A spin-1 Coulomb problem with Weyl spin–orbit coupling, in a Zeeman field

In effective atomic units, H = ½p² + 0.6S·p − 0.2S_z − 1/r, with spin-1 matrices S. Enclose E, the lowest level with J_z = L_z + S_z = 1, in the 3D continuum.

Bounds are rounded outwards (lower ones down, upper ones up). Gaps and percentages come from the printed numbers.

Without the attraction, H₀ has the lowest band ½p² − √((0.6p_x)² + (0.6p_y)² + (0.6p_z − 0.2)²). At its minimum the spin lies along the field, and the energy is E₀ = −0.6²/2 − 0.2 = −0.38.

Absorbing the coupling into a matrix gauge field costs at most (0.36 + 0.36)/2, so the diamagnetic inequality gives E ≥ −0.5 − 0.36 − 0.2 = −1.06. Giving 0.31p² to the attraction puts its lowest level in this sector, n = 1, at −0.5/0.62. Then the band of H₀ − 0.31p² starts at −0.6²/0.76 − 0.2 = −64/95. Together, E ≥ −1.4802. From above, the trial function e^(−λr) with nℓ, m, spin = 1s, 0, +1 has ⟨H⟩ = 0.5λ² − λ − 0.2, and λ = 1 gives E ≤ −0.7.

To prove E ≥ ε, show that H − ε has no negative eigenvalue. For a share t of the kinetic energy, write H − ε = [t(p² + λ²)/2 − 1/r] + W. The bracket is diagonal in the Sturmians, which are Coulomb functions with the common exponent λ and ⟨1/r⟩ = 1, here times i^ℓ. Its entries are tλn − 1, with n = radial nodes + ℓ + 1, so only the first few are negative. If W ≥ 0, then W ≥ WP(PWP)⁻¹PW for any projector P (Aronszajn), and with P on a few Sturmians that leaves a finite matrix. For one function φ, with w = ⟨s, Wφ⟩ on each Sturmian s, the determinant changes sign, so that one negative eigenvalue is lifted, if ⟨φ, Wφ⟩ + Σw²/(tλn − 1) < 0. Sturmians left out of a table have w = 0.

Take t = 0.57, λ = 1.3 and ε = −1.11. Then the band of H₀ − 0.285p² starts at −0.6²/0.86 − 0.2 = −133/215. That is at least ε + tλ²/2 = −0.62835, so W ≥ 0. For the single Sturmian φ with nℓ, m, spin = 1s, 0, +1,
  Wφ = [0.559/r + 0.265 + 0.6S·p − 0.2S_z]φ.
The table has each operator's element between s and φ at λ = 1. By scaling, w is their sum with the weights 0.265/1.3 ≈ 0.20385, 0.6 and −0.2/1.3 ≈ −0.15385, plus 0.559 for s = φ.
s (nℓ, m, spin) | overlap | S·p | S_z | w | tλn − 1 | w²/(tλn − 1)
1s, 0, +1 | 1 | 0 | 1 | 0.6090 | −0.259 | −1.432
2s, 0, +1 | −√2/2 | 0 | −√2/2 | −0.03536 | 0.482 | 0.0026
2p, 1, 0 | 0 | −√2/2 | 0 | −0.4243 | 0.482 | 0.3735
2p, 0, +1 | 0 | √2/2 | 0 | 0.4243 | 0.482 | 0.3735
The last column and ⟨φ, Wφ⟩ = 0.6090 add up to −0.073 < 0. That lifts the bracket's only negative entry, so E ≥ −1.11.

A mixture φ = Σ c·s does better, at t = 0.51, λ = 1.3 and ε = −1.016. Then the band of H₀ − 0.255p² starts at −0.6²/0.98 − 0.2 = −139/245. That covers ε + tλ²/2 = −0.58505. With ⟨X⟩ for ⟨s, Xφ⟩ at λ = 1.3,
  w = ⟨s, Wφ⟩ = 0.637·n·c + 0.171⟨1⟩ + 0.6⟨S·p⟩ − 0.2⟨S_z⟩.
s (nℓ, m, spin) | c | ⟨1⟩ | ⟨S·p⟩ | ⟨S_z⟩ | w | tλn − 1 | w²/(tλn − 1)
1s, 0, +1 | 5 | 3.846 | −1.414 | 3.846 | 2.225 | −0.337 | −14.69
2s, 0, +1 | 0 | −2.7196 | 0 | −2.7196 | 0.07887 | 0.326 | 0.019
2p, 1, 0 | 1 | 1.5385 | −3.5355 | 0 | −0.5842 | 0.326 | 1.047
2p, 0, +1 | −1 | −1.5385 | 3.5355 | −1.5385 | 0.8919 | 0.326 | 2.440
3s, 0, +1 | 0 | 0 | 0.8165 | 0 | 0.4899 | 0.989 | 0.2427
3p, 1, 0 | 0 | −0.7692 | 0 | 0 | −0.1315 | 0.989 | 0.017
3p, 0, +1 | 0 | 0.7692 | 0 | 0.7692 | −0.02231 | 0.989 | 5.0e-4
3d, 2, −1 | 0 | 0 | −1.4142 | 0 | −0.8485 | 0.989 | 0.7280
3d, 1, 0 | 0 | 0 | 1.000 | 0 | 0.6000 | 0.989 | 0.3640
3d, 0, +1 | 0 | 0 | −0.5774 | 0 | −0.3464 | 0.989 | 0.1213
Here Σ cw = 9.649 and the last column sums to −9.711. Their total is negative, so E ≥ −1.016.

Now P takes all Sturmians with n ≤ N. The upper bound is Rayleigh–Ritz's in the same shells, with its own λ, and both are checked in interval arithmetic.
N | functions | λ | t | lower | upper | gap/binding | seconds, given λ
1 | 1 | 1.3 | 0.57 | −1.11 | −0.70 | 0.67 | 0.009
2 | 4 | 1.3 | 0.51 | −1.012 | −0.950 | 0.10 | 0.009
3 | 10 | 1.3 | 0.5 | −0.9894 | −0.9857 | 0.0061 | 0.009
5 | 31 | 1.3 | 0.5 | −0.9879484 | −0.987925 | 3.8e-5 | 0.01
7 | 64 | 1.3 | 0.5 | −0.98794001 | −0.98793987 | 2.3e-7 | 0.01
The binding energy obeys 0.60793987 ≤ E₀ − E ≤ 0.60794001, and relative gaps use its lower end. The earlier lower bounds fall short of the best upper one by 12% (diamagnetic inequality), 81% (shared kinetic energy), 20% (one-function projection) and 4.6% (mixture).

Perturbation theory from −1/2 adds −0.2 at first order, and −0.36 (ℓ = 1) at second order. Its total, −1.0600, is below the best lower bound by 12% of the binding energy.

Keeping only the lowest angular momenta, at N = 5 and the same λ, with t searched afresh:
max ℓ | its weight in ψ at N = 7 (uncertified) | lower | upper
0 | 0.7165 | −1.10 | −0.69
1 | 0.2598 | −1.010 | −0.958
2 | 0.0234 | −0.98815 | −0.98761
3 | 2.7e-4 | −0.9879493 | −0.987922

The best Ritz function's moments (uncertified), with the first trial's in brackets, are ⟨1/r⟩ ≈ 1.08 (1.00), ⟨r⟩ ≈ 1.36 (1.50), ⟨S·p⟩ ≈ −0.906 (0) and ⟨S_z⟩ ≈ 0.886 (1.00).

Varying a factor on the coupling:
factor | E₀ | binding at least | at most
0.3 | −0.2162 | 0.51146 | 0.51147
0.7 | −0.2882 | 0.55754 | 0.55755
1 | −0.38 | 0.60793 | 0.60795
1.4 | −0.5528 | 0.68682 | 0.68683

The sector's lowest level of H + gS_z is concave in g, and its slope is the mean ⟨S_z⟩. So the chords between lower bounds at ±g and E ≤ −0.98793987 enclose that mean.
g | lower at g | lower at −g | mean ≥ | ≤
0.06 | −0.93525910 | −1.04156441 | 0.878 | 0.894
0.006 | −0.98262597 | −0.99326343 | 0.8856 | 0.8873
0.0006 | −0.98740818 | −0.98847193 | 0.88615 | 0.88677